Blume–Capel model on the spinel cation lattice, with J₁, J₂, J₄ and D

The infinite spinel cation lattice has sites (1,1,−3), (3,−1,−1) of type A and (0,0,0), (2,2,0), (2,0,2), (0,2,2) of type B, repeated with periods (4,4,0), (4,0,4) and (0,4,4), with metric R² = x² + y² + z². Each site has a spin S = 0 or ±1, and H = Σ J SᵢSⱼ + Σ D Sᵢ², counting each pair once, with couplings labelled by symmetry class.

class | R² | example | pairs per site
1 | 8 | (0,0,0) to (2,2,0), B–B | 2
2 | 11 | (−3,1,1) to (0,0,0), A–B | 4
4 | 24 | (0,0,0) to (4,−2,2), B–B | 4

Bound the ground-state energy per site, E₀, for (J₁, J₂, J₄, D) = (8, 8, 1, −1), (4, 1, 2, −1), (3, −1, −1, 4) and (−8, 1, −1, 1).

With spatial averages Q = ⟨S²⟩ and C = ⟨SᵢSⱼ⟩, the energy per site is E = 2J₁C₁ + 4J₂C₂ + 4J₄C₄ + (1/3)DQ_A + (2/3)DQ_B. An inequality that holds in every state of a small cluster can be averaged over all the cluster's symmetry images. That makes it a linear constraint on these moments in any configuration, periodic or not. Below, a, b, c, … are the values on a cluster's sites, in order, and brackets give the classes of their pairs. Each step adds a constraint that the last optimum violates, and minimizes E again. The steps were picked from a wider search, with the final certificate known.

For (8, 8, 1, −1), E = −(1/3)Q_A − (2/3)Q_B + 16C₁ + 32C₂ + 4C₄. Term by term, E ≥ −53 at the moments (Q_A, Q_B, C₁, C₂, C₄) = (1, 1, −1, −1, −1).
On the triangle a (0,0,0), b (−3,1,1), c (0,2,2) [types BAB; ac in class 1; ab, bc in 2], ab + ac + bc ≥ −1 in all 3³ states, so L₁ = 1 + C₁ + 2C₂ ≥ 0. It was −2 at the last optimum; now linear programming gives E ≥ −21 at (1, 1, −1, 0, −1).
On the equilateral triangle a (−4,2,−2), b (0,0,0), c (−2,4,2) [types BBB; all pairs in class 4], ab + ac + bc ≥ −1 in all 3³ states, so L₂ = 1 + 3C₄ ≥ 0. It was −2; now E ≥ −55/3 at (1, 1, −1, 0, −1/3).
On a (0,−2,−2), b (3,−1,−1), c (0,0,0), d (2,2,0), e (2,0,2) [types BABBB], add these lines, whose means follow the arrows:
  ac + cd + ce + de → 4C₁
  ab + bc + bd + be → 4C₂
  ad + ae → 2C₄
Over 3⁵ states the least sum is −2, so L₃ = 1 + 2C₁ + 2C₂ + C₄ ≥ 0. It was −4/3, but (1, 1, 1/3, −2/3, −1/3) still reaches −55/3.
On (0,0,0), (−3,1,1), (−2,4,2) [types BAB; ab, bc in 2; ac in 4], ab + ac + bc ≥ −1 in all 3³ states, so L₄ = 1 + 2C₂ + C₄ ≥ 0. It was −2/3; now E ≥ −17 at (1, 1, 0, −1/2, 0).
The certificate is E + 17 = 12L₁ + 2L₃ + 2L₄ + (1/3)(1 − Q_A) + (2/3)(1 − Q_B), in which no term is negative. From above, a search of periodic cells suggests S = −1 where x − y − z ≡ 0 mod 8; otherwise S = +1 (6-site cell). Per cell SᵢSⱼ sums to 0 over 12, −12 over 24 and 0 over 24 pairs, which matches the optimum, so E₀ = −17.
Relative to the ordering energy (a uniformly random configuration’s energy minus this one’s), −2/3 + 17 = 49/3, the gap went 220%, 24%, 8.2%, 8.2%, 0, and dropping one constraint reopens it to 73% (L₁), 8.2% (L₃) or 8.2% (L₄). For general couplings the multipliers are 2J₂ − 4J₄ on L₁, J₁ − J₂ + 2J₄ on L₃, J₂ + 2J₄ − J₁ on L₄, −D/3 on (1 − Q_A) and −2D/3 on (1 − Q_B). Varying J₄ alone, the proof holds for 0 ≤ J₄ ≤ 4. Below 0 the structure is beaten by S = −1 on type A and S = +1 on type B, with moments (1, 1, 1, −1, 1).

For (4, 1, 2, −1), E = −(1/3)Q_A − (2/3)Q_B + 8C₁ + 4C₂ + 8C₄. With L₁ to L₄, E ≥ −9 at (1, 1, −1, 2/3, −1/3).
On (0,0,0), (2,2,0), (2,0,2) [types BBB; all pairs in class 1], ab + ac + bc ≥ −1 in all 3³ states, so L₅ = 1 + 3C₁ ≥ 0. It was −2; now E ≥ −19/3 at (1, 1, −1/3, 0, −1/3).
The certificate is E + 19/3 = 2L₂ + 2L₃ + (4/3)L₅ + (1/3)(1 − Q_A) + (2/3)(1 − Q_B). Take S = +1 where y ≡ 0 mod 4; otherwise S = −1 (6-site cell). Per cell SᵢSⱼ sums to −4 over 12, 0 over 24 and −8 over 24 pairs, which matches the optimum, so E₀ = −19/3.
Relative to the ordering energy, −2/3 + 19/3 = 17/3, the gap went 47%, 0, and dropping one constraint reopens it to 71% (L₂), 24% (L₃) or 47% (L₅). In this structure (1,1,5) and (3,3,3) and their periodic copies can each change at no cost, and no two share a term, so the residual entropy is at least (1/3) ln 2 per site.

For (3, −1, −1, 4), E = (4/3)Q_A + (8/3)Q_B + 6C₁ − 4C₂ − 4C₄. With L₁ to L₅, E ≥ −10 at (0, 0, −1/3, 1, 1).
On (0,0,0), (4,−2,2) [types BB; in class 4], the integer N = b−a has ⟨N⟩ = 0 and ⟨N²⟩ = 2Q_B − 2C₄, so N(N−1) ≥ 0 gives L₆ = Q_B − C₄ ≥ 0. It was −1; now E ≥ −22/3 at (0, 1, −1/3, 1, 1).
On (0,0,0), (−3,1,1) [types BA; in class 2], b² − ab ≥ 0 in all 3² states, so L₇ = Q_A − C₂ ≥ 0. It was −1; now E ≥ −6 at (1, 1, −1/3, 1, 1).
On (0,0,0), (2,2,0), (4,−2,2) [types BBB; ab in 1; ac, bc in 4], (a+b−2c)(a+b−2c−1) ≥ 0 gives L₈ = 3Q_B + C₁ − 4C₄ ≥ 0. It was −4/3; now E ≥ −14/3 at (1, 1, −1/3, 1, 2/3).
On a (3,−1,−1), b (−1,3,−1), c (0,0,0), d (2,2,0), e (2,0,2), f (0,2,2), g (−1,−1,3), k (3,3,3) [types AABBBBAA], add:
  a² + b² + g² + k² → 4Q_A
  c² + d² + e² + f² → 4Q_B
  2(cd + ce + cf + de + df + ef) → 12C₁
  −(ac + ad + ae + bc + bd + bf + cg + dk + eg + ek + fg + fk) → −12C₂
Over 3⁸ states the least sum is 0, so L₉ = Q_A + Q_B + 3C₁ − 3C₂ ≥ 0. It was −2; now E ≥ −2 at (0, 1, −1/3, 0, 2/3).
On a (4,0,−4), b (6,0,−2), c (4,2,−2), d (4,−4,0), e (6,−2,0), f (0,0,0), g (2,2,0), k (4,−2,2), l (2,0,2) [types BBBBBBBBB], add:
  4(a² + b² + c² + d² + e² + f² + g² + k² + l²) → 36Q_B
  7(ab + ac + de + dk + fg + fl) + 4(bc + ek + gl) − 8(be + cg + kl) → 30C₁
  −4(bg + bk + ce + cl + el + gk) − 7(ae + ag + bd + cf + dl + fk) → −66C₄
  4(bl + ck + eg) − 4(ad + af + df) → 0, in a further class 6′, with R² = 32
Over 3⁹ states the least sum is 0, so L₁₀ = 6Q_B + 5C₁ − 11C₄ ≥ 0. It was −3; now E ≥ −10/11 at (0, 1, −1/3, 0, 13/33).
On a (1,1,−3), b (0,−2,−2), c (−2,0,−2), d (−2,−2,0), e (0,0,0), f (2,2,0), g (1,−3,1), k (−3,1,1), l (2,0,2), m (0,2,2) [types ABBBBBAABB], add:
  4(a² + g² + k²) → 12Q_A
  3(b² + c² + d² + e²) + f² + l² + m² → 15Q_B
  7(be + ce + de) + 6(bc + bd + cd) + 2(fl + fm + lm) + ef + el + em → 48C₁
  −4(ab + ac + ae + bg + ck + dg + dk + eg + ek) → −36C₂
  −4(bf + bl + cf + cm + dl + dm) → −24C₄
Over 3¹⁰ states the least sum is −9, so L₁₁ = 3 + 4Q_A + 5Q_B + 16C₁ − 12C₂ − 8C₄ ≥ 0. It was −16/33; now E ≥ −262/333 at (0, 95/111, −1/3, −16/333, 35/111).
On the sites of L₁₁, add:
  6(a² + g² + k²) → 18Q_A
  6(b² + c² + d² + e²) + 2(f² + l² + m²) → 30Q_B
  12(bc + bd + be + cd + ce + de) + 4(fl + fm + lm) + 2(ef + el + em) → 90C₁
  −6(ab + ac + ae + bg + ck + dg + dk + eg + ek) → −54C₂
  −9(bf + bl + cf + cm + dl + dm) → −54C₄
Over 3¹⁰ states the least sum is −18, so L₁₂ = 3 + 3Q_A + 5Q_B + 15C₁ − 9C₂ − 9C₄ ≥ 0. It was −14/111; now E ≥ −46/59 at (3/59, 51/59, −15/59, 3/59, 21/59).
The certificate is E + 46/59 = (62/177)L₉ + (10/59)L₁₀ + (12/59)L₁₁ + (10/177)L₁₂. Take S = −1 where 2x + y ≡ 0, 2 mod 8; S = +1 for 4, 6; otherwise S = 0 (12-site cell). Per cell SᵢSⱼ sums to −8 over 24, 0 over 48 and 16 over 48 pairs, and the moments are (0, 1, −1/3, 0, 1/3), so −46/59 ≤ E₀ ≤ −2/3. The gap, (10/59)·(2/3) = 20/177, comes from L₁₀ = 2/3. The search did not close it.
Relative to the ordering energy, 8/3 + 2/3 = 10/3, the gap went 280%, 200%, 160%, 120%, 40%, 7.3%, 3.6%, 3.4%, and dropping one constraint widens it to 11% (L₉), 11% (L₁₀), 5.7% (L₁₁) or 3.6% (L₁₂). The simpler choice of S = 0 everywhere has moments (0, 0, 0, 0, 0), so the certificate's nonzero terms are L₁₁ = 3 and L₁₂ = 3, and it lies (12/59)·3 + (10/177)·3 = 46/59 above the lower bound.

For (−8, 1, −1, 1), E = (1/3)Q_A + (2/3)Q_B − 16C₁ + 4C₂ − 4C₄. With L₁ to L₁₂, E ≥ −70/3 at (0, 1, 1, −1, 1).
On the sites of L₇, b² + ab ≥ 0 in all 3² states, so L₁₃ = Q_A + C₂ ≥ 0. It was −1; now E ≥ −23 at (1, 1, 1, −1, 1).
The certificate is E + 23 = (2/3)L₆ + (1/3)L₁₃ + 16(1 − C₁) + (11/3)(1 + C₂) + (10/3)(1 − C₄). Take S = −1 on type A and S = +1 on type B. Per cell SᵢSⱼ sums to 12 over 12, −24 over 24 and 24 over 24 pairs, which matches the optimum, so E₀ = −23.
Relative to the ordering energy, 2/3 + 23 = 71/3, the gap went 1.4%, 0, and dropping one constraint reopens it to 1.4% (L₁₃). Dropping just L₆ costs nothing. As Q_A = 1 + L₁₃ − (1 + C₂), and Q_A ≤ 1 always, any configuration within ε of E₀ has 1 − (3/11)ε ≤ Q_A ≤ 1.

The searches whose results were kept took 1 s.